The electron repulsion of HAlCl⁺ from energy bounds alone

HAlCl⁺ is linear, in the order H–Al–Cl along z. It has Al–H = 1.55 Å and Al–Cl = 2.02 Å. Ĥ is the Coulomb Hamiltonian of 10 electrons (20 more are frozen) in 8 orbitals: 7σ² 8σ² 9σ² 3π⁴ of Hartree–Fock (RHF) in cc-pVDZ, and the span of their 3 most occupied MP2 natural virtuals. Its rounded integrals define a finite-basis problem, not the continuum one. Energies are in mEh, with totals counted from E(RHF) = −701.773 Eh. The Fock levels are 7σ −1324 (91% on Cl), 8σ −817 (43% on Cl), 9σ −741, 3π −703 (95% on Cl), 10σ 99 (61% on Al) and 4π 232. Percentages are uncertified weights of orbitals on atoms and, below, of vectors in excitations i → a of the RHF determinant (only the largest are listed).

ψ is the lowest of 328 ¹A₁ states (in C₂v), and A is the electron repulsion, Σ1/r_ij over pairs of the 10 active electrons (in Eh). Operators are projected on these states. Enclose ⟨A⟩ in ψ from the concavity of the lowest energy of Ĥ + λA, using a sharp floor under the second level and these trial states, found anew at each λ in fixed orbitals: configuration interaction truncated by excitation rank. Bounds are rounded outwards. Widths are taken from the printed bounds; other table entries, intermediate steps and diagnostics use unrounded values.

As exceptions, the worked example's bounds on ⟨A⟩, its δ, each λ* and ratios quoted in the text come from the printed numbers. The Ritz bound U is rounded up, and Temple's L down.

The RHF value is 16. A's spectrum lies between A₋ = 13.61 and A₊ = 21.46. With ψ as a trial state, the lowest ¹A₁ level of Ĥ + λ(A − 16.03) obeys E₀(λ) ≤ E₀(0) + λ(⟨A⟩ − 16.03). So ⟨A⟩ is enclosed by a Ritz bound U ≥ E₀(0) and Temple's L = E − σ²/(β − E) ≤ E₀(±λ), where E and σ are a trial state's mean energy and spread. β is the second level (at λ = 0, 51% 9σ → 10σ) rounded down, and is proved by an untimed Cholesky factorization after lifting the lowest state. λ is in mEh per Eh.

CISDT (127 functions) has U = −48.35. At λ = 100, L = −67.176 − 72.746²/(470 + 67.176) ≈ −77.03, so ⟨A⟩ ≥ 16.03 + (−77.03 + 48.35)/100 ≈ 15.74. At λ = −100, L = −47.580 − 41.923²/(476 + 47.580) ≈ −50.94, so ⟨A⟩ ≤ 16.03 + (−48.35 + 50.94)/100 ≈ 16.06.
λ | E | σ | β | L | ⟨A⟩
−500 | −315.54 | 29.2 | −97 | −319.45 | ≤ 16.58
−200 | −67.29 | 22.9 | 364 | −68.51 | ≤ 16.14
−100 | −47.58 | 41.9 | 476 | −50.94 | ≤ 16.06
−50 | −45.58 | 51.6 | 499 | −50.48 | ≤ 16.08
−20 | −46.69 | 56.9 | 500 | −52.63 | ≤ 16.25
0 | −48.36 | 60.2 | 497 | −55.01 | –
20 | −50.74 | 63.2 | 493 | −58.10 | ≥ 15.54
50 | −55.63 | 67.3 | 486 | −64.00 | ≥ 15.71
100 | −67.18 | 72.7 | 470 | −77.03 | ≥ 15.74
200 | −102.24 | 79.0 | 427 | −114.02 | ≥ 15.70
500 | −289.71 | 92.1 | 219 | −306.40 | ≥ 15.51

Summed over excited states, the uncertified curvature −E₀″(0) is χ = 2×0.286²/655 (52% 8σ → 10σ) + 2×0.710²/829 (64% 3π → 4π) + 2×0.260²/940 (42% 7σ → 10σ) + 2×0.208²/1633 (25% 3π² → 4π²) + … ≈ 0.00179. If the uncertainty δ = U − L(0) = 6.66 and χ stayed constant, ±λ would give a width of 2δ/λ + χλ, which is least, 0.31, at λ* = √(13.32/0.00179) ≈ 86. Of the actual 0.32, rounding aside, about 57% comes from curvature, 35% from the errors of L and the rest from the error of U. Upper bounds E cannot replace L: doing so at λ = ±5 would claim [15.9242, 15.9332], and miss the true 15.9224.

For each trial space, trying round λ in a range set by λ*, the excitation gap and A's spread, and with the width in units of 0.107, the distance from RHF's 16.029 to the uncertified true 15.922:
trial | dimension | ms each | δ | λ* | best λ tried | lower | upper | width
RHF | 1 | <0.1 | 170 | 440 | ±200 | 14.1 | 17.3 | 30
CISD | 44 | 0.3 | 9.0 | 100 | ±100 | 15.70 | 16.13 | 4.0
CISDT | 127 | 0.7 | 6.7 | 86 | ±100 | 15.74 | 16.06 | 3.0
CISDTQ | 251 | 3 | 0.19 | 15 | ±20 | 15.895 | 15.952 | 0.53
CISDTQ5 | 309 | 4 | 0.041 | 6.8 | ±5 | 15.909 | 15.935 | 0.24

From CISDT to CISDTQ5, δ shrinks 160-fold and the width 12-fold. The RHF value, 16.0294, is first excluded by CISDTQ, and CISDTQ5 proves that correlation in this space lowers ⟨A⟩ by 0.094 to 0.121 Eh.

Varying Al–Cl, with new orbitals but λ kept near its best value above, CISDTQ5 gives:
Al–Cl | RHF value | β − U | δ | λ | lower | upper
1.80 Å | 16.44 | 601 | 0.034 | ±10 | 16.336 | 16.355
2.02 Å | 16.03 | 547 | 0.041 | ±5 | 15.909 | 15.935
2.40 Å | 15.45 | 415 | 0.051 | ±5 | 15.304 | 15.340
2.70 Å | 15.05 | 336 | 0.066 | ±5 | 14.890 | 14.935
3.20 Å | 14.46 | 262 | 0.13 | ±10 | 14.264 | 14.328

So ⟨A⟩ falls at each step from 1.80 Å to 3.20 Å.